Ising model on the maple-leaf lattice, with J₁, J₁′, J₁″, J₂′, J₂″ and h

The infinite maple-leaf lattice consists of the integer points (x, y) with x + 3y not divisible by 7, with metric R² = x² + xy + y². Each site has a spin σ = ±1, and H = Σ J σᵢσⱼ − Σ h σᵢ, counting each pair once, with couplings labelled by symmetry class.

class | R² | example | pairs per site
1 | 1 | (1,0) to (2,0) | 1
1′ | 1 | (1,0) to (0,1) | 1
1″ | 1 | (0,1) to (1,1) | 1/2
2′ | 3 | (2,0) to (0,1) | 1
2″ | 3 | (1,0) to (0,2) | 1/2

Bound the ground-state energy per site, E₀, for (J₁, J₁′, J₁″, J₂′, J₂″, h) = (5, −3, −2, 1, 1, 2), (10, 5, 11, 1, 1, 6), (4, 1, 1, 1, 1, 8), (4, −1, −1, −4, 1, 4), (3, 2, 2, 1, 1, 1) and (8, 3, 3, 1, −2, 1).

With spatial averages M = ⟨σ⟩ and C = ⟨σᵢσⱼ⟩, the energy per site is E = J₁C₁ + J₁′C₁′ + (1/2)J₁″C₁″ + J₂′C₂′ + (1/2)J₂″C₂″ − hM. An inequality that holds in every state of a small cluster can be averaged over all the cluster's symmetry images. That makes it a linear constraint on these moments in any configuration, periodic or not. Below, a, b, c, … are the values on a cluster's sites, in order, and brackets give the classes of their pairs. Each step adds a constraint that the last optimum violates, and minimizes E again. The steps were picked from a wider search, with the final certificate known.

For (5, −3, −2, 1, 1, 2), E = −2M + 5C₁ − 3C₁′ − C₁″ + C₂′ + (1/2)C₂″. Term by term, E ≥ −25/2 at the moments (M, C₁, C₁′, C₁″, C₂′, C₂″) = (1, −1, 1, 1, −1, −1).
On the pair a (1,0), b (2,0) [in class 1], L₁ = ⟨(1−a)(1−b)⟩ = 1 − 2M + C₁ ≥ 0. It was −2 at the last optimum; now linear programming gives E ≥ −21/2 at (0, −1, 1, 1, −1, −1).
On the equilateral triangle a (1,0), b (0,1), c (1,1) [ac in class 1; ab in 1′; bc in 1″], ⟨(a−b+c)²⟩ = 3 + 2C₁ − 2C₁′ − 2C₁″ ≥ 1, as the sum is odd, so L₂ = 1 + C₁ − C₁′ − C₁″ ≥ 0. It was −2; now E ≥ −17/2 at (0, −1, 1, −1, −1, −1).
On (2,0), (0,1), (1,1) [ac in 1; bc in 1″; ab in 2′], (a+b+c)² ≥ 1 gives L₃ = 1 + C₁ + C₁″ + C₂′ ≥ 0. It was −2; now E ≥ −13/2 at (0, −1, 1, −1, 1, −1).
On (1,0), (2,0), (0,1) [ab in 1; ac in 1′; bc in 2′], (a+b−c)² ≥ 1 gives L₄ = 1 + C₁ − C₁′ − C₂′ ≥ 0. It was −2; now E ≥ −35/6 at (1/3, −1/3, 1, −1/3, −1/3, −1).
On (1,0), (0,2) [in class 2″], L₅ = ⟨(1−a)(1−b)⟩ = 1 − 2M + C₂″ ≥ 0. It was −2/3; now E ≥ −11/2 at (1/3, −1/3, 1, −1/3, −1/3, −1/3).
The certificate is E + 11/2 = (1/2)L₁ + (5/2)L₂ + (3/2)L₃ + (1/2)L₄ + (1/2)L₅, in which no term is negative. From above, a search of periodic cells suggests σ = −1 only where x − 4y ≡ 1, 4, 5, 16, 17, 20 mod 21 (18-site cell). Per cell 12 of 18, 0 of 18, 6 of 9, 12 of 18 and 6 of 9 pairs are antiparallel, which matches the optimum, so E₀ = −11/2.
Relative to the ordering energy (a uniformly random configuration’s energy minus this one’s), 11/2, the gap went 127%, 91%, 55%, 18%, 6.1%, 0, and dropping one constraint reopens it to 18% (L₁), 91% (L₂), 55% (L₃), 18% (L₄) or 6.1% (L₅). For general couplings the multipliers are (h − J₂″)/2 on L₁, (2J₁ − 2J₁″ + 2J₂′ + J₂″ − h)/6 on L₂, (2J₁ + J₁″ + 2J₂′ + J₂″ − h)/6 on L₃, (2J₁ + J₁″ − 4J₂′ + J₂″ − h)/6 on L₄, J₂″/2 on L₅ and (J₁″ + 2J₂′ + 2h − 4J₁ − 6J₁′ − 2J₂″)/6 on (1 − C₁′). Varying h alone, the proof holds for 2 ≤ h ≤ 5.

For (10, 5, 11, 1, 1, 6), E = −6M + 10C₁ + 5C₁′ + (11/2)C₁″ + C₂′ + (1/2)C₂″. With L₁ to L₅, E ≥ −20 at (0, −1, −1, −1, 1, −1).
On (1,0), (2,0), (1,1) [all pairs in class 1], (a+b+c)² ≥ 1 gives L₆ = 1 + 3C₁ ≥ 0. It was −2; now E ≥ −47/3 at (1/3, −1/3, −1, −1, 1/3, −1/3).
On (0,1), (1,1) [in class 1″], L₇ = ⟨(1−a)(1−b)⟩ = 1 − 2M + C₁″ ≥ 0. It was −2/3; now E ≥ −14 at (0, −1/3, −1, −1, 1/3, −1).
On the sites of L₂, (a+b+c)² ≥ 1 gives L₈ = 1 + C₁ + C₁′ + C₁″ ≥ 0. It was −4/3; now E ≥ −29/3 at (1/3, −1/3, −1, 1/3, −1, −1/3).
On (1,0), (0,1) [in class 1′], L₉ = ⟨(1−a)(1−b)⟩ = 1 − 2M + C₁′ ≥ 0. It was −2/3; now E ≥ −28/3 at (1/3, −1/3, −1/3, −1/3, −1/3, −1/3).
On the rhombus a (1,0), b (2,0), c (0,1), d (1,1) [ab, ad, bd in 1; ac in 1′; cd in 1″; bc in 2′], ⟨(a+b+c+d−1)²⟩ = 5 − 8M + 6C₁ + 2C₁′ + 2C₁″ + 2C₂′ ≥ 1, so L₁₀ = 2 − 4M + 3C₁ + C₁′ + C₁″ + C₂′ ≥ 0. It was −4/3; now E ≥ −8 at (1/3, −1/3, −1/3, −1/3, 1, −1/3).
On the rhombus a (1,0), b (0,1), c (1,1), d (0,2) [ac, bd in 1; ab, cd in 1′; bc in 1″; ad in 2″], ⟨(a+b+c+d−1)²⟩ = 5 − 8M + 4C₁ + 4C₁′ + 2C₁″ + 2C₂″ ≥ 1, so L₁₁ = 2 − 4M + 2C₁ + 2C₁′ + C₁″ + C₂″ ≥ 0. It was −4/3; now E ≥ −70/9 at (1/9, −1/3, 1/9, −7/9, 1/9, −1/3).
The certificate is E + 70/9 = (1/3)L₃ + (10/9)L₆ + (2/3)L₇ + (10/3)L₈ + (2/3)L₁₀ + (1/2)L₁₁. Take σ = −1 only where 2x − y ≡ 1, 3, 5, 9, 11, 13, 16, 17 mod 21 (18-site cell). Per cell 12 of 18, 8 of 18, 8 of 9, 8 of 18 and 6 of 9 pairs are antiparallel, which matches the optimum, so E₀ = −70/9.
Relative to the ordering energy, 70/9, the gap went 157%, 101%, 80%, 24%, 20%, 2.9%, 0, and dropping one constraint reopens it to 2.9% (L₃), 16% (L₆), 2.9% (L₇), 54% (L₈), 11% (L₁₀) or 2.9% (L₁₁). As C₂′ = 1/9 + (2/3)L₃ − (4/9)L₆ − (2/3)L₇ − (1/3)L₈ + (1/3)L₁₀, any configuration within ε of E₀ has 1/9 − ε ≤ C₂′ ≤ 1/9 + 2ε.

For (4, 1, 1, 1, 1, 8), E = −8M + 4C₁ + C₁′ + (1/2)C₁″ + C₂′ + (1/2)C₂″. With L₁ to L₁₁, E ≥ −9/2 at (1/2, 0, 0, 1, −1, 0).
On (2,0), (0,1) [in class 2′], L₁₂ = ⟨(1−a)(1−b)⟩ = 1 − 2M + C₂′ ≥ 0. It was −1; now E ≥ −13/3 at (1/3, −1/3, −1/3, 1, −1/3, −1/3).
The certificate is E + 13/3 = (3/2)L₁ + (1/2)L₅ + (1/6)L₉ + (5/6)L₁₀ + (1/6)L₁₂ + (1/3)(1 − C₁″). Take σ = −1 only where x − 4y ≡ 1, 3, 4, 6, 12, 16 mod 21 (18-site cell). Per cell 12 of 18, 12 of 18, 0 of 9, 12 of 18 and 6 of 9 pairs are antiparallel, which matches the optimum, so E₀ = −13/3.
Relative to the ordering energy, 13/3, the gap went 3.8%, 0, and dropping one constraint reopens it to 15% (L₁) or 3.8% (L₁₂). Dropping just L₅, L₉ or L₁₀ costs nothing. The simpler choice of σ = −1 only where 2x − y ≡ 2, 5 mod 7 (6-site cell) has moments (1/3, −1/3, −1/3, 1, −1/3, 1), so the certificate's nonzero term is L₅ = 4/3, and it lies (1/2)·(4/3) = 2/3 above the lower bound.

For (4, −1, −1, −4, 1, 4), E = −4M + 4C₁ − C₁′ − (1/2)C₁″ − 4C₂′ + (1/2)C₂″. With L₁ to L₁₂, E ≥ −7 at (1/3, −1/3, −1/3, 1, 1, −1/3).
On the sites of L₃, (a−b+c)² ≥ 1 gives L₁₃ = 1 + C₁ − C₁″ − C₂′ ≥ 0. It was −4/3; now E ≥ −6 at (1/2, 0, 0, 0, 1, 0).
The certificate is E + 6 = (5/4)L₁ + (3/2)L₄ + (1/4)L₅ + (1/4)L₁₁ + (3/4)L₁₃ + (7/4)(1 − C₂′). Take σ = −1 only at (0,−1), (2,0), (0,1), (3,1), (5,1), (0,4), with periods (6,−2), (2,4) (24-site cell). Per cell 12 of 24, 12 of 24, 6 of 12, 0 of 24 and 6 of 12 pairs are antiparallel, which matches the optimum, so E₀ = −6.
Relative to the ordering energy, 6, the gap went 17%, 0, and dropping one constraint reopens it to 28% (L₄), 5.6% (L₅), 5.6% (L₁₁) or 17% (L₁₃). Dropping just L₁ costs nothing. For general couplings the multipliers are (5h − 2J₁ − 2J₁′ − J₁″ − 5J₂″)/8 on L₁, (2J₁ − 2J₁′ + J₁″ + J₂″ − h)/4 on L₄, (3J₂″ + h − 2J₁ − 2J₁′ − J₁″)/8 on L₅, (2J₁ + 2J₁′ + J₁″ + J₂″ − h)/8 on L₁₁, (2J₁ + 2J₁′ − 3J₁″ + J₂″ − h)/8 on L₁₃ and (2J₁′ + J₁″ + 3h − 6J₁ − 8J₂′ − 3J₂″)/8 on (1 − C₂′). Varying h alone, the proof holds for 2 ≤ h ≤ 6. Below 2 the structure is beaten by σ = −1 only where 2x − y ≡ 1, 4, 5, 9, 10, 13 mod 14 (12-site cell), with moments (0, −1/3, −1/3, −1/3, 1, −1/3). Above 6 it is beaten by σ = +1 everywhere, with moments (1, 1, 1, 1, 1, 1).

For (3, 2, 2, 1, 1, 1), E = −M + 3C₁ + 2C₁′ + C₁″ + C₂′ + (1/2)C₂″. With L₁ to L₁₃, E ≥ −23/6 at (−1/3, −1/3, −1, 1/3, −1, −1).
On (1,0), (0,1), (0,2) [bc in 1; ab in 1′; ac in 2″], (a+b+c)² ≥ 1 gives L₁₄ = 1 + C₁ + C₁′ + C₂″ ≥ 0. It was −4/3; now E ≥ −10/3 at (−1/6, −1/3, −1, 1/3, −1, 1/3).
On the sites of L₄, (a+b+c)² ≥ 1 gives L₁₅ = 1 + C₁ + C₁′ + C₂′ ≥ 0. It was −4/3; now E ≥ −5/2 at (0, −1/3, −1/3, −1/3, −1/3, −1/3).
The certificate is E + 5/2 = (1/8)L₃ + (1/8)L₆ + (5/8)L₈ + (1/4)L₁₀ + (1/2)L₁₄ + (5/8)L₁₅. Take σ = −1 only where y ≡ 0 mod 2 (12-site cell). Per cell 8 of 12, 8 of 12, 4 of 6, 8 of 12 and 4 of 6 pairs are antiparallel, which matches the optimum, so E₀ = −5/2.
Relative to the ordering energy, 5/2, the gap went 53%, 33%, 0, and dropping one constraint reopens it to 6.7% (L₃), 10% (L₆), 27% (L₈), 6.7% (L₁₄) or 33% (L₁₅). Dropping just L₁₀ costs nothing. The simpler choice of σ = −1 only where 2x − y ≡ 1, 2, 4 mod 7 (6-site cell) has moments (0, 1, −1, −1, −1, −1), so the certificate's nonzero terms are L₆ = 4 and L₁₀ = 2, and it lies (1/8)·4 + (1/4)·2 = 1 above the lower bound.

For (8, 3, 3, 1, −2, 1), E = −M + 8C₁ + 3C₁′ + (3/2)C₁″ + C₂′ − C₂″. With L₁ to L₁₅, E ≥ −35/6 at (1/9, −1/3, −7/9, 1/9, 1/9, 1).
On the sites of L₁₄, (a+b−c)² ≥ 1 gives L₁₆ = 1 − C₁ + C₁′ − C₂″ ≥ 0. It was −4/9; now E ≥ −11/2 at (0, −1/3, −1/3, −1/3, −1/3, 1).
On a (0,−2), b (1,−2), c (2,−2), d (−1,−1), e (0,−1), f (1,−1), g (2,−1), k (−2,0), l (−1,0), m (1,0), o (2,0), p (−2,1), r (−1,1), s (0,1), t (1,1), u (−2,2), v (−1,2), w (0,2), add these lines, whose means follow the arrows:
  −3(a + b + c + d + g + k + o + p + t + u + v + w) → −36M
  4(ab + ae + cf + cg + dk + kl + mo + ot + pu + ru + sw + vw) + 3(be + dl + fg + mt + pr + sv) → 66C₁
  3(ad + bc + go + kp + tw + uv) + 2(ef + el + fm + lr + ms + rs) → 30C₁′
  3(bf + de + gm + lp + rv + st) → 18C₁″
  2(af + bd + bg + cm + dp + ek + gt + lu + os + pv + rw + tv) → 24C₂′
  −2(al + ce + fo + kr + mw + su) → −12C₂″
Over 2¹⁸ states the least sum is −54, so L₁₇ = 9 − 6M + 11C₁ + 5C₁′ + 3C₁″ + 4C₂′ − 2C₂″ ≥ 0. It was −2/3; now E ≥ −163/30 at (1/15, −1/3, −3/5, −1/15, −1/15, 11/15).
The certificate is E + 163/30 = (29/15)L₆ + (11/10)L₈ + (1/10)L₁₀ + (1/2)L₁₅ + (4/5)L₁₆ + (1/10)L₁₇. Take σ = −1 only where x − 4y ≡ 1, 2, 4, 8, 10, 11, 17, 18, 20, 24, 26, 27, 29, 34 mod 35 (30-site cell). Per cell 20 of 30, 24 of 30, 8 of 15, 16 of 30 and 2 of 15 pairs are antiparallel, which matches the optimum, so E₀ = −163/30.
Relative to the ordering energy, 163/30, the gap went 7.4%, 1.2%, 0, and dropping one constraint reopens it to 53% (L₆), 26% (L₈), 0.35% (L₁₀), 9.4% (L₁₅), 7.4% (L₁₆) or 1.2% (L₁₇). As C₂′ = −1/15 − (14/15)L₆ − (3/5)L₈ − (3/5)L₁₀ − (4/5)L₁₆ + (2/5)L₁₇, any configuration within ε of E₀ has −1/15 − 6ε ≤ C₂′ ≤ −1/15 + 4ε.

The searches whose results were kept took 1 s.